Charge transfer with four strictly correlated electrons on 11 sites of a square lattice

A finite lattice model has four electrons, at most one per site. The sites are A (0,0), B (1,0), C (4,0), D (3,1), E (4,1), F (3,2), G (4,2), H (5,2), J (6,2), K (4,3), L (5,3):

  A B     C
        D E
        F G H J
          K L

The Coulomb pair energy 60/r is rounded to w = 60, 42, 30, 27, 21, 20, 19, 17, 15, 15, 14, 13, 12, 11, 10, 9 at squared distances r² = 1, 2, 4, 5, 8, 9, 10, 13, 16, 17, 18, 20, 25, 29, 34, 40. For 0 ≤ x ≤ 0.7 the mean occupations are ρ = A 0.4, B x, C 0.3, D 0.8 − x, E 0.3, F 0.3, G 0.4, H 0.3, J x, K 0.7 − x, L 0.5. A plan is a mixture of configurations (lists of occupied sites) with these means, and V(x) is the least mean repulsion of any plan.

The pair energies are
   B  C  D  E  F  G  H  J  K  L
A 60 15 19 15 17 13 11  9 12 10
B    20 27 19 21 17 13 11 14 12
C       42 60 27 30 27 21 20 19
D          60 60 42 27 19 27 21
E             42 60 42 27 30 27
F                60 30 20 42 27
G                   60 30 60 42
H                      60 42 60
J                         27 42
K                            60

Lower bounds. For a potential u on the sites, let c be the least of repulsion minus summed u over the 330 configurations. Averaging over a plan gives V(x) ≥ c + Σ u_i ρ_i(x), a line of slope u_B + u_J − u_D − u_K. Each u below is optimal at the stated x, and a configuration that attains c is in brackets.
1. At x = 0, u = (0, 10, 48, 88, 84, 91, 102, 66, 30, 96, 70) has c = 173 − 286 = −113 (ADGK) and Σuρ = 300.1 − 144x, so V ≥ 187.1 − 144x.
2. At x = 0.7, u = (11, 22, 0, 14, 23, 18, 39, 44, 14, 15, 25) has c = 140 − 86 = 54 (ABGJ) and Σuρ = 79.7 + 7x, so V ≥ 133.7 + 7x.
3. Lines 1 and 2 cross at x ≈ 0.35, where u = (0, 11, 47, 65, 76, 68, 89, 80, 48, 63, 63) has c = 129 − 199 = −70 (ACGL) and Σuρ = 244.5 − 69x, so V ≥ 174.5 − 69x.
4. Lines 1 and 3 cross at x ≈ 0.17, where u = (0, 10, 49, 67, 80, 70, 92, 61, 30, 84, 64) has c = 129 − 205 = −76 (ACGL) and Σuρ = 259.2 − 111x, so V ≥ 183.2 − 111x.
5. Lines 2 and 3 cross at x ≈ 0.54, where u = (0, 11, 36, 53, 64, 57, 77, 79, 47, 51, 61) has c = 127 − 172 = −45 (ACFH) and Σuρ = 210.2 − 46x, so V ≥ 165.2 − 46x.
6. Lines 1 and 4 cross at x ≈ 0.12, where u = (0, 10, 49, 73, 85, 76, 97, 66, 30, 90, 70) has c = 147 − 240 = −93 (ADGL) and Σuρ = 278 − 123x, so V ≥ 185 − 123x.
7. Lines 3 and 4 cross at x ≈ 0.21, where u = (0, 10, 49, 67, 80, 70, 92, 78, 47, 65, 62) has c = 129 − 203 = −74 (ACGL) and Σuρ = 250 − 75x, so V ≥ 176 − 75x.
8. Lines 3 and 5 cross at x ≈ 0.40, where u = (0, 11, 36, 54, 65, 58, 79, 80, 48, 53, 63) has c = 129 − 178 = −49 (ACGL) and Σuρ = 215.1 − 48x, so V ≥ 166.1 − 48x.
9. Lines 2 and 5 cross at x ≈ 0.59, where u = (0, 11, 36, 50, 61, 54, 77, 82, 50, 51, 61) has c = 127 − 172 = −45 (ACFH) and Σuρ = 206.9 − 40x, so V ≥ 161.9 − 40x.

Upper bounds. At both ends, and wherever the highest line changes, a plan attains it:
x = 0: 0.3 ADGL + 0.2 DEKL + 0.1 AEFK + 0.1 CDGK + 0.1 CDHK + 0.1 CFHK + 0.1 DFHK costs 0.3·147 + 0.2·225 + 0.1·158 + 0.1·221 + 0.1·185 + 0.1·188 + 0.1·228 = 187.1.
Lines 1 and 6, x = 2.1/21 = 0.1: 0.4 ADGL + 0.2 CDHK + 0.1 BEFK + 0.1 CFHK + 0.1 DEKL + 0.1 EFJK costs 0.4·147 + 0.2·185 + 0.1·168 + 0.1·188 + 0.1·225 + 0.1·188 = 172.7.
Lines 6 and 4, x = 1.8/12 = 0.15: 0.4 ADGL + 0.25 CDHK + 0.15 EFJK + 0.05 BEFK + 0.05 BEFL + 0.05 BEKL + 0.05 CFHK costs 0.4·147 + 0.25·185 + 0.15·188 + 0.05·168 + 0.05·148 + 0.05·162 + 0.05·188 = 166.55.
Lines 4 and 7, x = 7.2/36 = 0.2: 0.4 ADGL + 0.2 CDHK + 0.1 BEFL + 0.1 BEJK + 0.1 CFHK + 0.1 EFJK costs 0.4·147 + 0.2·185 + 0.1·148 + 0.1·128 + 0.1·188 + 0.1·188 = 161.
Lines 7 and 3, x = 1.5/6 = 0.25: 0.35 ADGL + 0.15 BEJK + 0.15 CDHK + 0.15 CFHK + 0.1 BEFL + 0.05 ADGJ + 0.05 EFJL costs 0.35·147 + 0.15·128 + 0.15·185 + 0.15·188 + 0.1·148 + 0.05·132 + 0.05·185 = 157.25.
Lines 3 and 8, x = 8.4/21 = 0.4: 0.2 ADGJ + 0.2 ADHK + 0.2 BCGL + 0.1 BEFL + 0.1 BEHK + 0.1 CFJL + 0.1 EFJL costs 0.2·132 + 0.2·138 + 0.2·140 + 0.1·148 + 0.1·160 + 0.1·156 + 0.1·185 = 146.9.
Lines 8 and 5, x = 0.9/2 = 0.45: 0.25 ADGJ + 0.15 BEHK + 0.15 CFJL + 0.1 ADHK + 0.1 BCGL + 0.1 BEFL + 0.05 ACGL + 0.05 BEJL + 0.05 BFHL costs 0.25·132 + 0.15·160 + 0.15·156 + 0.1·138 + 0.1·140 + 0.1·148 + 0.05·129 + 0.05·138 + 0.05·163 = 144.5.
Lines 5 and 9, x = 3.3/6 = 0.55: 0.25 ADGJ + 0.15 BEJL + 0.15 BFHL + 0.1 ACFH + 0.1 BCGL + 0.1 BEJK + 0.05 ACGL + 0.05 BEHK + 0.05 CFJL costs 0.25·132 + 0.15·138 + 0.15·163 + 0.1·127 + 0.1·140 + 0.1·128 + 0.05·129 + 0.05·160 + 0.05·156 = 139.9.
Lines 9 and 2, x = 28.2/47 = 0.6: 0.2 ACFH + 0.2 ADGJ + 0.2 BEJL + 0.1 BCGL + 0.1 BEJK + 0.1 BFHL + 0.1 BGJL costs 0.2·127 + 0.2·132 + 0.2·138 + 0.1·140 + 0.1·128 + 0.1·163 + 0.1·154 = 137.9.
x = 0.7: 0.3 BEJL + 0.2 ACFH + 0.2 BGJL + 0.1 ABGJ + 0.1 ADGJ + 0.1 BCFH costs 0.3·138 + 0.2·127 + 0.2·154 + 0.1·140 + 0.1·132 + 0.1·138 = 138.6.
Mixing neighbouring plans attains it in between, so V is exact throughout. Its greatest sag below its end-to-end chord is 12.53, and relative to that the largest gap was 111% with 2 lines, 24% with 3 or 4, 3.0% with 5 and 2.1% with 6 to 8.

At a kink two potentials are optimal, so their difference stops a combination of counts n from fluctuating:
x | slope | in every optimal plan
0.1 | −144 → −123 | n(CE) − 5n(G) − 6n(K) − 15n(DF) = −20, and also n(DF) = 1
0.15 | −123 → −111 | 6n(ABCJ) + n(EGH) = 7
0.2 | −111 → −75 | 17n(HJ) − 2n(L) − 19n(K) = −2, and also n(KL) = 1
0.25 | −75 → −69 | 4n(H) + 3n(BJL) + 2n(A) − n(G) − 2n(E) = 4
0.4 | −69 → −48 | 11n(CDE) + 10n(FGK) = 21
0.45 | −48 → −46 | n(ABC) − n(GKL) = 0
0.55 | −46 → −40 | n(HJ) − n(DEF) = 0
0.6 | −40 → 7 | 47n(AB) − 2n(EGH) = 45
For any bias b between −40 and 7, V(x) − bx is least at x = 0.6.